Effective mass along ∇z from the ground state's density, in a tetragonal lattice with space group P4̄b2

In the infinite continuum, H = −∇² + (∇²√ρ)/√ρ has ground state √ρ, where

ρ = 1 − 0.3 C₁ − 0.15 C₂ − 0.2 C₃
C₁ = cos z
C₂ = cos 2x sin z − cos 2y sin z
C₃ = sin 2x sin y − sin x sin 2y

The coordinates are the phases of the reciprocal basis vectors, in which ∇² = ∂x² + ∂y² + 0.75∂z². For small k along ∇z the lowest band is φ|k|². Bound φ = m/m*, which is also a mean-field condensate's superfluid fraction at this density.

Bounds are rounded outwards (lower ones down, upper ones up). Percentages come from the printed numbers.

For periodic u, the state √ρ exp(iκ(z + u)) has energy κ²J, where J = ⟨ρ|∇(z + u)|²⟩ is a mean over the cell. The best u is exact to order κ², so φ = min J/0.75. Subdividing the cell proves 0.39 ≤ ρ ≤ 1.61, so φ ≥ 0.39. By Cauchy–Schwarz, any conserved current also gives a lower bound. A uniform one gives φ ≥ 1/⟨1/ρ⟩ ≥ 0.91, and straight streamlines (Leggett) the mean of each line's harmonic mean, φ ≥ 0.93. At fixed z, ρ averages to 1 − 0.3 cos z, so the best u(z) gives the harmonic mean of that, φ ≤ 0.954.

Any u has a residual r = ∇·ρ∇(z + u), and correcting it would lower J by exactly ⟨r (−∇·ρ∇)⁻¹ r⟩. Replacing ρ there by its extremes puts the minimum between J − R/0.39 and J − R/1.61, where R = ⟨r (−∇²)⁻¹ r⟩. These eleven waves are needed, with −∇²f = tf:

wave | t | mean square
f₁ = sin z | 0.75 | 1/2
f₂ = cos 2x cos z − cos 2y cos z | 4.75 | 1/2
f₃ = sin 2z | 3 | 1/2
f₄ = cos 2x − cos 2y | 4 | 1
f₅ = sin 2x sin y cos z + sin x sin 2y cos z | 5.75 | 1/4
f₆ = sin 2x sin y sin z − sin x sin 2y sin z | 5.75 | 1/4
f₇ = cos 2x cos 2z − cos 2y cos 2z | 7 | 1/2
f₈ = cos 2x cos 2y sin 2z | 11 | 1/8
f₉ = sin 3x sin 2y cos z + sin 2x sin 3y cos z | 13.75 | 1/4
f₁₀ = sin 4x sin y cos z + sin x sin 4y cos z | 17.75 | 1/4
f₁₁ = cos 4x sin 2z + cos 4y sin 2z | 19 | 1/2

∇z·∇C₁ = −0.75 f₁, ∇z·∇C₂ = 0.75 f₂ and ∇z·∇C₃ = 0. So u = 0 has r = 0.225 f₁ − 0.1125 f₂ and R = 0.225²×(1/2)/0.75 + 0.1125²×(1/2)/4.75 ≈ 0.03508, giving 0.880 ≤ φ ≤ 0.971, which gains nothing from below. Next vary u in f₁ and f₂.

−∇·(C₁∇f₁) = (3/4) f₃
−∇·(C₂∇f₁) = −(3/4) f₇
−∇·(C₃∇f₁) = (3/4) f₆
−∇·(C₁∇f₂) = 2 f₄ + (11/4) f₇
−∇·(C₂∇f₂) = (3/4) f₃ − (11/2) f₈ + (19/8) f₁₁
−∇·(C₃∇f₂) = (11/8) f₅ − (27/8) f₉ + (35/8) f₁₀

With coefficients c₁ and c₂, J = 0.75 − 0.225 c₁ + 0.1125 c₂ + 0.375 c₁² + 2.375 c₂². Near its minimum, u = 0.3 f₁ − 0.02 f₂ has J ≈ 0.71495 and
r = −0.0175 f₂ + 0.06525 f₃ − 0.012 f₄ − 0.0055 f₅ + 0.045 f₆ − 0.05025 f₇ + 0.0165 f₈ + 0.0135 f₉ − 0.0175 f₁₀ − 0.007125 f₁₁.
Then R ≈ 0.00106 (its largest parts being 67% from f₃, 17% from f₇ and 8.3% from f₆), so 0.9496 ≤ φ ≤ 0.9524. The best u has the symmetry of ∇z·∇ρ, and all such waves up to a cutoff give:

symmetrized waves in u | J/0.75 ≤ | φ ≥ | φ ≤ | width/(1 − φ) | time
6 with t ≤ 4.75 | 0.95221 | 0.95101 | 0.95192 | 1.9% | 1 ms
15 with t ≤ 8 | 0.95175 | 0.95160 | 0.95172 | 0.25% | 1 ms
33 with t ≤ 14.75 | 0.951711 | 0.951654 | 0.951698 | 0.091% | 1 ms
73 with t ≤ 23.75 | 0.9516843 | 0.9516811 | 0.9516836 | 0.0052% | 2 ms
163 with t ≤ 41 | 0.95168290 | 0.95168248 | 0.95168280 | 0.00066% | 4 ms

So 1.05077027 ≤ m*/m ≤ 1.05077064. Second order in ρ − 1 gives 1 − 0.03508/0.75, which is provably too high, by about 3.2% of 1 − φ. Along ∇x, φ lies in [0.9843, 0.9844], so that direction is lighter.

Changing the modulation gives:

ρ | second order | certified φ
1 − 0.15 C₁ − 0.075 C₂ − 0.1 C₃ | 0.9883 | [0.9882, 0.9883]
1 − 0.15 C₂ − 0.2 C₃ | 0.9982 | [0.9981, 0.9982]
1 − 0.3 C₁ − 0.2 C₃ | 0.9550 | [0.9537, 0.9538]
1 − 0.3 C₁ − 0.15 C₂ | 0.9532 | [0.9518, 0.9519]